Cutting planes from counting electrons and coupling spins: 5 electrons in 8 orbitals of CrH₂⁺

CrH₂⁺, bent to 120°. It lies in the yz plane. Bond lengths in Å: Cr–H3 1.65. We keep 5 electrons in 8 localized ROHF/def2-SVP orbitals of the doublet, and freeze the other 20. Filled in the mean field: 1 = dxy(Cr), 2 = σ(Cr–H3). Half filled: 3 = dz²(Cr). Empty: 4 = sd(Cr), 5 = dxz(Cr), 6 = σ*(Cr–H3), 7 = outer dxy(Cr), 8 = outer hybrid(Cr). Outer orbitals lie beyond the valence shells.

H = Σ h_pq E_pq + ½ Σ (pq|rs)(E_pq E_rs − δ_qr E_ps), where E_pq = a_p†a_q + b_p†b_q, and a and b annihilate up and down electrons. Our bounds are for this finite model, defined by these rounded integrals, with h_pq = h_qp, (pq|rs) = (qp|rs) = (rs|pq) and all others zero. Repulsion integrals under 10 were replaced by their mean field. All energies are in millihartree.
h11 = −3188, h22 = −2481, h33 = −3210, h44 = −2670, h55 = −3091, h66 = −2283, h77 = −1530, h88 = −1396, h15 = −20, h17 = 419, h23 = −1, h24 = 220, h26 = −345, h28 = 269, h38 = 2, h46 = 425, h48 = −6, h57 = −1, h68 = 277
(11|11) = 806, (11|22) = 425, (11|33) = 745, (11|44) = 607, (11|55) = 711, (11|66) = 495, (11|77) = 466, (11|88) = 352, (22|22) = 526, (22|33) = 423, (22|44) = 367, (22|55) = 407, (22|66) = 440, (22|77) = 338, (22|88) = 274, (33|33) = 829, (33|44) = 592, (33|55) = 744, (33|66) = 497, (33|77) = 442, (33|88) = 356, (44|44) = 517, (44|55) = 569, (44|66) = 417, (44|77) = 393, (44|88) = 315, (55|55) = 738, (55|66) = 473, (55|77) = 432, (55|88) = 345, (66|66) = 450, (66|77) = 351, (66|88) = 303, (77|77) = 372, (77|88) = 289, (88|88) = 276
(12|12) = 10, (13|13) = 36, (14|14) = 13, (15|15) = 30, (16|16) = 14, (17|17) = 83, (24|24) = 15, (26|26) = 134, (27|27) = 18, (28|28) = 22, (34|34) = 26, (35|35) = 18, (36|36) = 14, (45|45) = 27, (46|46) = 40, (47|47) = 10, (48|48) = 11, (56|56) = 14, (67|67) = 10, (68|68) = 41, (78|78) = 14
(11|17) = −180, (11|24) = −64, (11|26) = 138, (11|28) = −79, (11|46) = −125, (11|48) = 12, (11|68) = −74, (22|15) = 10, (22|17) = −41, (22|24) = −34, (22|26) = −73, (22|28) = −28, (22|46) = −47, (22|68) = −64, (33|17) = −163, (33|24) = −58, (33|26) = 143, (33|28) = −82, (33|46) = −117, (33|68) = −77, (44|17) = −111, (44|24) = −46, (44|26) = 101, (44|28) = −59, (44|46) = −91, (44|68) = −52, (55|17) = −148, (55|24) = −52, (55|26) = 129, (55|28) = −74, (55|46) = −107, (55|68) = −69, (66|17) = −75, (66|24) = −42, (66|28) = −32, (66|46) = −66, (66|68) = −47, (77|17) = −48, (77|24) = −24, (77|26) = 47, (77|28) = −34, (77|46) = −47, (77|68) = −27, (88|17) = −30, (88|24) = −17, (88|26) = 39, (88|28) = −14, (88|46) = −29
(13|37) = −11, (17|24) = 22, (17|26) = −48, (17|28) = 26, (17|46) = 43, (17|48) = −11, (17|68) = 30, (24|26) = −13, (24|28) = 10, (24|46) = 21, (24|68) = 10, (26|28) = −29, (26|46) = −36, (28|46) = 19, (28|68) = 15, (46|68) = 21

How far can a lower bound on the energy E of the lowest doublet be raised by linear inequalities that can be derived by hand, with no new matrix conditions? The variational 2-RDM (two-electron reduced density matrix) lower bound, or bootstrap, is a semidefinite program. Its unknowns are the one- and two-body moments (expectation values), and it minimizes ⟨H⟩ under conditions that the true state meets. The moments that it finds, the minimizer, need not be those of any state. They can be taken real, and averaged over spin rotations and the changes of orbitals' signs that leave H unchanged. For an open shell, averaging over rotations makes the program smaller but the bound weaker. We start with the sum rules ⟨N⟩ = 5, ⟨E_pq N⟩ = 5⟨E_pq⟩ and ⟨S²⟩ = ¾, and with ⟨O†O⟩ ≥ 0 for every O that removes two electrons (the P condition), adds two (Q) or moves one (G). At each step we try several further conditions, and keep the cheapest that gains at least nine tenths as much as the best.

For orbital 1, say, n1 = E11, m1 = 2 − n1, q1 = n1 − 1, S1 is its spin, and z1, s1 and d1 project on zero, single and double occupation. A configuration lists the number of electrons in each orbital. The upper bound comes from a truncated configuration-interaction (CI) trial state, here multireference CISD (up to two electrons moved from 22100000, 02102000 or 20100200), at −9289.507. Its main configurations, with their weights rounded down, are 22100000 81.7%, 02102000 7.7%, 20100200 2.9%, 21110000 2.4%, 12101000 1.1%, 01112000 0.90%. We build several such states with the help of full CI, which is affordable here, and pick one with a small error. Full CI also guides the search, by showing how much is left to gain. Numbers are computed in floating point unless they are called proved. Proved bounds are rounded outwards. Unproved energies and gains can be off by 1 in their last digit, as we round them so that they add up. Working uses the printed numbers, an expectation value given without working uses the unrounded moments, and a 0 may be a small number rounded.

Step 1. P, Q and G give −9313.658, which leaves a gap of 24.151. We show a few of the moments, rounded, in units of 10⁻³. We mostly pick ones that differ a lot from the trial state's, or that a test below depends on.
moment | meaning | trial state | minimizer
m1 | holes in dxy(Cr) | 214 | 743
q3 | excess electrons in dz²(Cr) | 0 | 88
s3 | dz²(Cr) singly occupied | 1000 | 715
q3n5 | excess electrons in dz²(Cr) times electrons in dxz(Cr) | 0 | −390
S2·S3 | spin correlation of σ(Cr–H3) and dz²(Cr) | −6 | −159
S2·S4 | spin correlation of σ(Cr–H3) and sd(Cr) | −28 | −57
E64 | an electron from sd(Cr) to σ*(Cr–H3) | −38 | −103
Against the trial state, the minimizer changes the terms of H that move no electrons by +20.06. Among the others, it saves most on moving an electron from sd(Cr) to σ*(Cr–H3) (−14.05), then an electron from σ(Cr–H3) to σ*(Cr–H3) (−10.60), then a pair from dz²(Cr) to sd(Cr) (−6.02).

To find the numbered tests, we scan thousands of simple inequalities at the minimizer, and pick a few that it breaks, favouring short ones with a large estimated gain.

(1) The spin of σ(Cr–H3) can't pair fully with dz²(Cr) and sd(Cr) at once. They have spin j ≤ 1, and its product with a spin ½ is at least −(j + 1)/2. So S2·(S3 + S4) ≥ −s2.
⟨s2 + S2·S3 + S2·S4⟩ = 139 + (−159) + (−57) = −77, which is impossible. The trial state gives 14. Mixing in 77/91 ≈ 85% of the trial state would repair it, so alone it can close at most that much of the gap.

(2) An odd number of electrons in dxz(Cr) and outer dxy(Cr) leaves a net spin. With Y = 2 q3 + n5 + n7 − 1 and T = S5 + S7, Y + 2Tz is odd, so its square is at least 1, and averaging over rotations gives 3Y² + 4T² ≥ 3.
⟨Y²⟩ = ⟨5 − 4 q3 − n5 − n7 − 4 s3 + 2 d5 + 2 d7 + 4 q3n5 + 4 q3n7 + 2 n5n7⟩ = 5000 − 4(88) − 491 − 13 − 4(715) + 2(234) + 2(4) + 4(−390) + 4(0) + 2(2) = 204
⟨T²⟩ = ⟨¾ s5 + ¾ s7 + 2 S5·S7⟩ = ¾(24) + ¾(6) + 2(−2) = 18.5
⟨3Y² + 4T² − 3⟩ = 3(204) + 4(18.5) − 3000 = −2314, which is impossible. The trial state gives 0.6.

(3) While σ(Cr–H3) holds one electron, the other orbitals have spin 0 or 1, to make ½ in all. Then S2·S = ½(S² + S2² − (S − S2)²) is ¾ or −¼. So S2·S ≥ −¼ s2.
⟨S2·S⟩ = ⟨¾ s2 + S1·S2 + S2·S3 + S2·S4 + S2·S5 + S2·S6 + S2·S7 + S2·S8⟩ = ¾(139) + (−69) + (−159) + (−57) + (−16) + (−7) + 1 + 0 ≈ −203
⟨¼ s2 + S2·S⟩ = ¼(139) + (−203) ≈ −168, which is impossible. The trial state gives 6.9.

A condition's cost is its number of Lagrange multipliers: one for an equation or inequality, and r(r + 1)/2 for each spin block with r rows, which makes 6304 for P, Q and G. Its gain is the rise in the bound when we add it and solve again.
condition | cost | gain
(1) alone | 1 | 1.308
(2) alone | 1 | 2.008
(3) alone | 1 | 2.979
(1), (2) and (3) | 3 | 5.094
(3) for every choice of orbitals | 8 | 4.215
(1) for every choice of orbitals | 168 | 2.202
(2) for every choice of orbitals | 168 | 2.338
We keep (1), (2) and (3), and the gap falls to 19.057.

Step 2.
moment | meaning | trial state | minimizer
d7 | outer dxy(Cr) doubly occupied | 1 | 4
s3 | dz²(Cr) singly occupied | 1000 | 600
q3n5 | excess electrons in dz²(Cr) times electrons in dxz(Cr) | 0 | −462
S3·S7 | spin correlation of dz²(Cr) and outer dxy(Cr) | −1 | −9
E64 | an electron from sd(Cr) to σ*(Cr–H3) | −38 | −113

(4) W = 2 S1·S7 + S3·S7 vanishes unless outer dxy(Cr) has an unpaired electron. If only orbital 1 has one too, W ≥ −3/2, and if only 3 has, W ≥ −¾. If both have, W is ¾ in the quartet and −¾ ± ½√3 in the doublets. So, rounding down, W ≥ −(13/8) s7.
⟨(13/8) s7 + 2 S1·S7 + S3·S7⟩ = (13/8)(5) + 2(−5) + (−9) ≈ −10.9, which is impossible. The trial state gives 0.8.

(5) X = q3 + n5, the electrons in dz²(Cr) and dxz(Cr) less 1, takes integer values, so X² ≥ X.
⟨X⟩ = ⟨q3 + n5⟩ = −62 + 602 = 540
⟨X²⟩ = ⟨1 + n5 − s3 + 2 d5 + 2 q3n5⟩ = 1000 + 602 − 600 + 2(194) + 2(−462) = 466
⟨½X(X − 1)⟩ = ½(466) − ½(540) = −37, which is impossible. The trial state gives 92. So alone it can close at most 37/129 ≈ 29% of the gap.

(6) The spin of dz²(Cr) can couple to outer dxy(Cr) only while that holds one electron, and S3·S7 is −¾ in a singlet and ¼ in a triplet. So S3·S7 ≥ −¾ s7.
⟨¾ s7 + S3·S7⟩ = ¾(5) + (−9) = −5.25, which is impossible. The trial state gives 6.5. So alone it can close at most 5.25/11.75 ≈ 45% of the gap.

condition | cost | gain
(4) alone | 1 | 0.627
(5) alone | 1 | 0.206
(6) alone | 1 | 0.261
(5) for every choice of orbitals | 28 | 0.206
(6) for every choice of orbitals | 56 | 0.322
(4) for every choice of orbitals | 336 | 0.714
We keep (4) for every choice of orbitals, and the gap falls to 18.343.

Step 3.
moment | meaning | trial state | minimizer
s3 | dz²(Cr) singly occupied | 1000 | 588
m2n4 | holes in σ(Cr–H3) times electrons in sd(Cr) | 51 | 253
S1·S3 | spin correlation of dxy(Cr) and dz²(Cr) | 4 | 83
E64 | an electron from sd(Cr) to σ*(Cr–H3) | −38 | −114
E43² | a pair from dz²(Cr) to sd(Cr) | 0 | −234

(7) An odd number of electrons in σ(Cr–H3), sd(Cr) and σ*(Cr–H3) leaves a net spin. With Y = m2 − n4 − n6 + 1 and T = S2 + S4 + S6, Y + 2Tz is odd, so 3Y² + 4T² ≥ 3.
⟨Y²⟩ = ⟨1 + 3 m2 − n4 − n6 + 2 z2 + 2 d4 + 2 d6 − 2 m2n4 − 2 m2n6 + 2 n4n6⟩ = 1000 + 3(229) − 298 − 134 + 2(57) + 2(91) + 2(45) − 2(253) − 2(221) + 2(71) = 835
⟨T²⟩ = ⟨¾ s2 + ¾ s4 + ¾ s6 + 2 S2·S4 + 2 S2·S6 + 2 S4·S6⟩ = ¾(114) + ¾(115) + ¾(44) + 2(−60) + 2(−9) + 2(−21) = 24.75
⟨3Y² + 4T² − 3⟩ = 3(835) + 4(24.75) − 3000 = −396, which is impossible. The trial state gives 44.

(8) Let T = S1 + S7, the spin of dxy(Cr) and outer dxy(Cr), and R = S − T. They must couple to spin ½, so T·S = ½(S² + T² − R²) is 0 if T² = 0, and otherwise has these ranges: T² = ¾, −¼ to ¾; T² = 2, −½ to 1. So T² − T·S ≥ 0.
⟨T·R⟩ = ⟨S1·S2 + S1·S3 + S1·S4 + S1·S5 + S1·S6 + S1·S8 + S2·S7 + S3·S7 + S4·S7 + S5·S7 + S6·S7 + S7·S8⟩ = 38 + 83 + (−24) + 2 + (−25) + (−1) + 0 + (−2) + 0 + (−2) + 0 + 0 = 69
With T·S = T² + T·R, ⟨T² − T·S⟩ = ⟨−T·R⟩ = −69, which is impossible. The trial state gives 2.3.

(9) An orbital that is empty or doubly occupied acts as a spin ½ (Anderson's pseudospin), which adding a pair flips. W = ¼[(n3 − 1)(n4 − 1) − (E34² + E43²)] is a product of the pseudospins of dz²(Cr) and sd(Cr). It is ¼ or −¾ if neither is singly occupied, and otherwise 0. So W ≤ ¼(1 − s3).
⟨¼(1 − s3) − W⟩ = ⟨¼ + ¼ q3 − ¼ s3 − ¼ q3n4 + ½ E43²⟩ = 250 + ¼(−61) − ¼(588) − ¼(−1) + ½(−234) = −29, which is impossible. The trial state gives 0.

A triangle inequality says that the probabilities of an occupation pattern on three spin orbitals and of its opposite have a nonnegative sum.
condition | cost | gain
(7) alone | 1 | 0.772
(8) alone | 1 | 0.481
(9) alone | 1 | 0.102
(6) alone | 1 | 0.000
(7), (8) and (9) | 3 | 1.344
(8) for every choice of orbitals | 28 | 0.489
(7) for every choice of orbitals | 56 | 0.787
(9) for every choice of orbitals | 56 | 0.357
(6) for every choice of orbitals | 56 | 0.000
all triangle inequalities | 1120 | 1.020
We keep (7), (8) and (9), and the gap falls to 16.999.

Step 4.
moment | meaning | trial state | minimizer
m1 | holes in dxy(Cr) | 214 | 710
s3 | dz²(Cr) singly occupied | 1000 | 538
q3n5 | excess electrons in dz²(Cr) times electrons in dxz(Cr) | 0 | −529
E64 | an electron from sd(Cr) to σ*(Cr–H3) | −38 | −114
E31² | a pair from dxy(Cr) to dz²(Cr) | 0 | −281
Against the trial state, the minimizer changes the terms of H that move no electrons by +37.61. Among the others, it saves most on moving an electron from sd(Cr) to σ*(Cr–H3) (−18.54), then an electron from σ(Cr–H3) to σ*(Cr–H3) (−13.94), then a pair from dxy(Cr) to dz²(Cr) (−10.11).

(10) An odd number of electrons in dxz(Cr) and σ*(Cr–H3) leaves a net spin. With Y = 2 q3 + n5 + n6 − 1 and T = S5 + S6, Y + 2Tz is odd, so 3Y² + 4T² ≥ 3.
⟨Y²⟩ = ⟨5 − 4 q3 − n5 − n6 − 4 s3 + 2 d5 + 2 d6 + 4 q3n5 + 4 q3n6 + 2 n5n6⟩ = 5000 − 4(−70) − 559 − 134 − 4(538) + 2(196) + 2(45) + 4(−529) + 4(−121) + 2(154) = 625
⟨T²⟩ = ⟨¾ s5 + ¾ s6 + 2 S5·S6⟩ = ¾(167) + ¾(45) + 2(−11) = 137
⟨3Y² + 4T² − 3⟩ = 3(625) + 4(137) − 3000 = −577, which is impossible. The trial state gives 127. So alone it can close at most 577/704 ≈ 82% of the gap.

(11) W = ¼[(n1 − 1)(n3 − 1) − (E13² + E31²)] is a product of the pseudospins of dxy(Cr) and dz²(Cr). It is ¼ or −¾ if neither is singly occupied, and otherwise 0. So W ≤ ¼(1 − s3).
⟨¼(1 − s3) − W⟩ = ⟨¼ − ¼ q3 − ¼ s3 + ¼ m1q3 + ½ E31²⟩ = 250 − ¼(−70) − ¼(538) + ¼(−147) + ½(−281) ≈ −44, which is impossible. The trial state gives 0.

(12) X = q3 + n5 − 2 n8 takes integer values, so X² ≥ X.
⟨X⟩ = ⟨q3 + n5 − 2 n8⟩ = −70 + 559 − 2(4) = 481
⟨X²⟩ = ⟨1 + n5 + 4 n8 − s3 + 2 d5 + 8 d8 + 2 q3n5 − 4 q3n8 − 4 n5n8⟩ = 1000 + 559 + 4(4) − 538 + 2(196) + 8(0) + 2(−529) − 4(−3) − 4(3) = 371
⟨½X(X − 1)⟩ = ½(371) − ½(481) = −55, which is impossible. The trial state gives 100. So alone it can close at most 55/155 ≈ 35% of the gap.

condition | cost | gain
(10) alone | 1 | 0.394
(11) alone | 1 | 0.232
(12) alone | 1 | 0.244
(6) alone | 1 | 0.000
(10), (11) and (12) | 3 | 0.953
(11) for every choice of orbitals | 56 | 0.337
(10) for every choice of orbitals | 168 | 0.394
(12) for every choice of orbitals | 168 | 0.244
all triangle inequalities | 1120 | 0.060
The last addition has cut the gain of all triangle inequalities from 1.020 to 0.060. We keep (10), (11) and (12), and the gap falls to 16.046.

Step 5.
moment | meaning | trial state | minimizer
m1 | holes in dxy(Cr) | 214 | 695
s3 | dz²(Cr) singly occupied | 1000 | 513
m1n4 | holes in dxy(Cr) times electrons in sd(Cr) | 29 | 411
S5·S7 | spin correlation of dxz(Cr) and outer dxy(Cr) | 0 | −5
E64 | an electron from sd(Cr) to σ*(Cr–H3) | −38 | −101

(13) W = ¼[(n1 − 1)(n5 − 1) − (E15² + E51²)] is a product of the pseudospins of dxy(Cr) and dxz(Cr). It is ¼ or −¾ if neither is singly occupied, and otherwise 0. So W ≤ ¼(1 − s1).
⟨¼(1 − s1) − W⟩ = ⟨½ − ½ m1 − ¼ n5 + ½ z1 + ¼ m1n5 + ½ E51²⟩ = 500 − ½(695) − ¼(548) + ½(152) + ¼(669) + ½(−561) = −21.75, which is impossible. The trial state gives 205. So alone it can close at most 21.75/226.75 ≈ 10% of the gap.

(14) The spin of outer dxy(Cr) can't pair fully with dxy(Cr), dz²(Cr) and dxz(Cr) at once. They have spin j ≤ 3/2. So S7·(S1 + S3 + S5) ≥ −(5/4) s7.
⟨(5/4) s7 + S1·S7 + S3·S7 + S5·S7⟩ = (5/4)(9) + (−5) + (−5) + (−5) = −3.75, which is impossible. The trial state gives 4.3. So alone it can close at most 3.75/8.05 ≈ 47% of the gap.

(15) An odd number of electrons in dxy(Cr), σ(Cr–H3), sd(Cr) and σ*(Cr–H3) leaves a net spin. With Y = m1 + m2 − n4 − n6 − 1 and T = S1 + S2 + S4 + S6, Y + 2Tz is odd, so 3Y² + 4T² ≥ 3.
⟨Y²⟩ = ⟨1 − m1 − m2 + 3 n4 + 3 n6 + 2 z1 + 2 z2 + 2 d4 + 2 d6 + 2 m1m2 − 2 m1n4 − 2 m1n6 − 2 m2n4 − 2 m2n6 + 2 n4n6⟩ = 1000 − 695 − 232 + 3(253) + 3(128) + 2(152) + 2(58) + 2(64) + 2(45) + 2(192) − 2(411) − 2(130) − 2(216) − 2(220) + 2(76) = 436
⟨T²⟩ = ⟨¾ s1 + ¾ s2 + ¾ s4 + ¾ s6 + 2 S1·S2 + 2 S1·S4 + 2 S1·S6 + 2 S2·S4 + 2 S2·S6 + 2 S4·S6⟩ = ¾(390) + ¾(116) + ¾(124) + ¾(39) + 2(30) + 2(−46) + 2(−24) + 2(−54) + 2(−9) + 2(−14) ≈ 268
⟨3Y² + 4T² − 3⟩ = 3(436) + 4(268) − 3000 = −620, which is impossible. The trial state gives 17.4.

condition | cost | gain
(13) alone | 1 | 0.039
(14) alone | 1 | 0.096
(15) alone | 1 | 0.876
(6) alone | 1 | 0.000
(13) for every choice of orbitals | 56 | 0.039
all triangle inequalities | 1120 | 0.063
We keep (15) alone, and the gap falls to 15.170.

Erdahl's T1 condition is ⟨O†O + OO†⟩ ≥ 0 for any sum O of products of three annihilators. The three-body terms cancel. T2 is like T1, but for products of a creator followed by two annihilators. T2′ extends T2 by letting each of its two squares add its own single annihilators, on any of the same orbitals, to O.
These five additions cost 346, and close 37% of the gap. Leaving out each addition in turn would lose 1.091, 0.815, 1.766, 1.022 and 0.876. For comparison, P, Q and G would leave 9.214 with all of T1 at a cost of 15792, or 4.034 with all of T2′ at a cost of 164856. On top of all of T2′, our inequalities would still gain 1.256, so it doesn't imply them all.

For the member of the multiplet with Sz = S, which S₊ annihilates, instead of the average over rotations, P, Q and G alone would cost 18200 and leave an energy gap of 7.992.

For the conditions that we kept, the Lagrange multipliers write H as a constant plus terms with nonnegative expectation values (a sum-of-squares certificate, too long to print). Rounding them and the trial state, checking in exact arithmetic and rounding the result outwards proves −9304.678 ≤ E ≤ −9289.506.
Evaluating the certificate in the trial state shows where the remaining gap is, rounded so as to add up: 3.038 in P, 0.724 in Q, 9.476 in G, 0.190 in (1), (2) and (3), 0.580 in (4) for every choice of orbitals, 0.136 in (7), (8) and (9), 0.974 in (10), (11) and (12) and 0.052 in (15). Full CI gives −9289.961, so 0.454 of the gap is the trial state's own error.